Lehmann's bounds on three ¹Σg⁺ levels of He₂H₂⁴⁺ (line, R = 1.5 bohr)

Two electrons move in the continuum around fixed nuclei: H(1), He(1), He(2) and H(2) lie on a line in that order, with spacing R, where R = 1.5. In atomic units Ĥ = h₁ + h₂ + 1/r₁₂, with h = −∇²/2 − 1/r_H(1) − 2/r_He(1) − 2/r_He(2) − 1/r_H(2). Energies omit the nuclear repulsion, 2·2/1.5 + 4/1.5 + 2·2/3 + 1/4.5 ≈ 6.889. The point group is D∞h, of whose rotations about the z axis only multiples of 45° are used to sort the states. In the sector ¹Σg⁺ (totally symmetric), the levels are E₀ ≤ E₁ ≤ …, with each multiplet counted once. Enclose the lowest few together.

Energy bounds are rounded outwards (lower ones and ρ down, upper ones up), and certified gaps are rounded up. Heights above E₀ and their percentages come from the printed bounds.

The states of h below −1 are counted by the eigenvalues above 1 of its Birman–Schwinger kernel. Expanding that in 2024 Sturmians, with a bound on the rest, shows that eigenvalue number 24 is at most 0.974, so there are only 23: 5×σg + 4×σu + 3×πu + 2×πg + δg + δu. Gaussian orbitals |i⟩ approximate those, and 2×σg + πu + σu + πg more allow for correlation. Bounds on their residuals prove h ≥ Σ eᵢ|i⟩⟨i| − 1(1 − P), where P projects on all 30. These are the main ones used below, with their radius about the centre of charge, their mean inverse distance from each kind of centre (which shows where they sit) and their e:

orbital | √⟨r²⟩ | ⟨1/r_H(1)⟩ | ⟨1/r_He(1)⟩ | e
1σg | 0.995 | 0.48 | 1.39 | −4.603
1σu | 1.24 | 0.54 | 1.38 | −3.863
2σg | 2.21 | 0.77 | 0.61 | −2.475
2σu | 2.4 | 0.75 | 0.64 | −2.190
3σg | 2.2 | 0.38 | 0.60 | −1.891
4σg | 3.5 | 0.41 | 0.44 | −1.286
5σg | 3.9 | 0.29 | 0.40 | −1.115

Without repulsion a configuration has its bare energy, the sum of its e. A state with an electron outside P is only known to lie above −4.603 − 1 = −5.603, a ceiling on every bound from these orbitals. Bazley's projection restores part of the repulsion: by Cauchy–Schwarz, 1/r₁₂ is at least the operator that is (Q r₁₂ Q)⁻¹ on a set Q of configurations and 0 elsewhere, so that replacement lowers every level.

Alone in Q, a configuration is lifted by 1/⟨r₁₂⟩, which is less than its true ⟨1/r₁₂⟩, while the others stay at their bare energies. The lowest few are:

sector | configuration | bare | ⟨r₁₂⟩ | bare + 1/⟨r₁₂⟩ | ⟨1/r₁₂⟩
¹Σg⁺ | (1σg)² | −4.603 − 4.603 = −9.206 | 1.274 | −8.42 | 1.05
¹Σg⁺ | (1σu)² | −3.863 − 3.863 = −7.726 | 1.552 | −7.08 | 0.956
¹Σg⁺ | 1σg 2σg | −4.603 − 2.475 = −7.078 | 2.202 | −6.62 | 0.634
¹Σg⁺ | 1σg 3σg | −4.603 − 1.891 = −6.494 | 2.248 | −6.05 | 0.578
¹Σg⁺ | 1σu 2σu | −3.863 − 2.190 = −6.053 | 2.440 | −5.64 | 0.631
¹Σg⁺ | 1σg 4σg | −4.603 − 1.286 = −5.889 | 3.358 | −5.59 | 0.453
¹Σg⁺ | 1σg 5σg | −4.603 − 1.115 = −5.718 | 3.778 | −5.45 | 0.374

That projection supplies a ρ ≤ Eₙ. Take the lowest n Ritz functions ψ of K correlated Gaussians, with upper bounds λ and residuals r = (Ĥ − λ)ψ. If their matrix of (Ĥ − x)(Ĥ − ρ) has k negative eigenvalues, then at least k levels lie between x and ρ, so Eₙ₋ₖ > x. That is Lehmann's bound. Even with half its kinetic energy, h is certified to stay above −7.2. So with T the electrons' kinetic energy and any s > 0, Ĥ + c ≥ (T + s)/2 for c = 14.4 + s/2. Dividing the product by Ĥ + c gives a weighted bound, in which (ρ + c)μ takes the place of ‖r‖² when x is near λ, for a certified μ ≥ 2⟨r|(T + s)⁻¹|r⟩. For comparison, "one by one" estimates the gap from applying that to single functions from the top down, each taking as its ρ the better of the result for the level above and Bazley's bound on it.

¹Σg⁺ has 7·8/2 (σg⊗σg) + 5·6/2 (σu⊗σu) + 4·5/2 (πu⊗πu) + 3·4/2 (πg⊗πg) + 1·2/2 (δg⊗δg) + 1·2/2 (δu⊗δu) = 61 configurations. With Q made from the lowest orbitals:

orbitals | size of Q | E₀ ≥ | E₁ ≥ | E₂ ≥ | E₃ ≥
1 | 1 | −8.421 | −7.726 | −7.078 | −6.494
2 | 2 | −8.389 | −7.078 | −6.994 | −6.494
3 | 4 | −8.373 | −6.990 | −6.584 | −6.494
5 | 5 | −8.368 | −6.988 | −6.584 | −6.494
7 | 10 | −8.358 | −6.955 | −6.572 | −6.027
13 | 14 | −8.355 | −6.952 | −6.571 | −6.027
23 | 36 | −8.348 | −6.937 | −6.548 | −6.008
26 | 46 | −8.331 | −6.924 | −6.531 | −6.006
30 | 61 | −8.321 | −6.897 | −6.529 | −5.992

Take n = 3, ρ = −5.992, s = 5 and c = 16.9. In brackets is each Ritz value's gap to its weighted lower bound, with both rounded outwards:

K | λ₀ | λ₁ | λ₂ | seconds
12 | −8.248 (0.825) | −6.776 (1.747) | −6.416 (1.383) | 0.8
24 | −8.271 (0.077) | −6.812 (0.494) | −6.476 (0.632) | 1.6
48 | −8.278 (0.013) | −6.823 (0.051) | −6.494 (0.129) | 4.0
96 | −8.2791 (0.0018) | −6.8252 (0.0073) | −6.497 (0.016) | 13
192 | −8.27931 (0.00016) | −6.82546 (0.00073) | −6.4975 (0.0016) | 46
384 | −8.279322 (0.000020) | −6.825482 (0.000080) | −6.49754 (0.00017) | 180

At K = 384, the certified gaps compare with the estimates from the matrix's diagonal alone:

level | ‖r‖²/(ρ − λ) | unweighted gap | μ(ρ + c)/(ρ − λ) | weighted gap | one by one
E₀ | 0.144/2.287322 ≈ 0.063 | 0.064 | 4.01×10⁻⁶·10.908/2.287322 ≈ 1.9×10⁻⁵ | 0.000020 | 2.8×10⁻⁵
E₁ | 0.151/0.833482 ≈ 0.18 | 0.19 | 6.07×10⁻⁶·10.908/0.833482 ≈ 7.9×10⁻⁵ | 0.000080 | 0.00019
E₂ | 0.112/0.50554 ≈ 0.22 | 0.22 | 7.40×10⁻⁶·10.908/0.50554 ≈ 0.00016 | 0.00017 | 0.00016

level | leading configurations (uncertified) | best enclosure | height above E₀
E₀ | (1σg)² 94% | [−8.279342, −8.279322] | —
E₁ | (1σu)² 86% | [−6.825562, −6.825482] | [1.453760, 1.453860] (±0.0034%)
E₂ | 1σg 2σg 91% | [−6.49771, −6.49754] | [1.781612, 1.781802] (±0.0053%)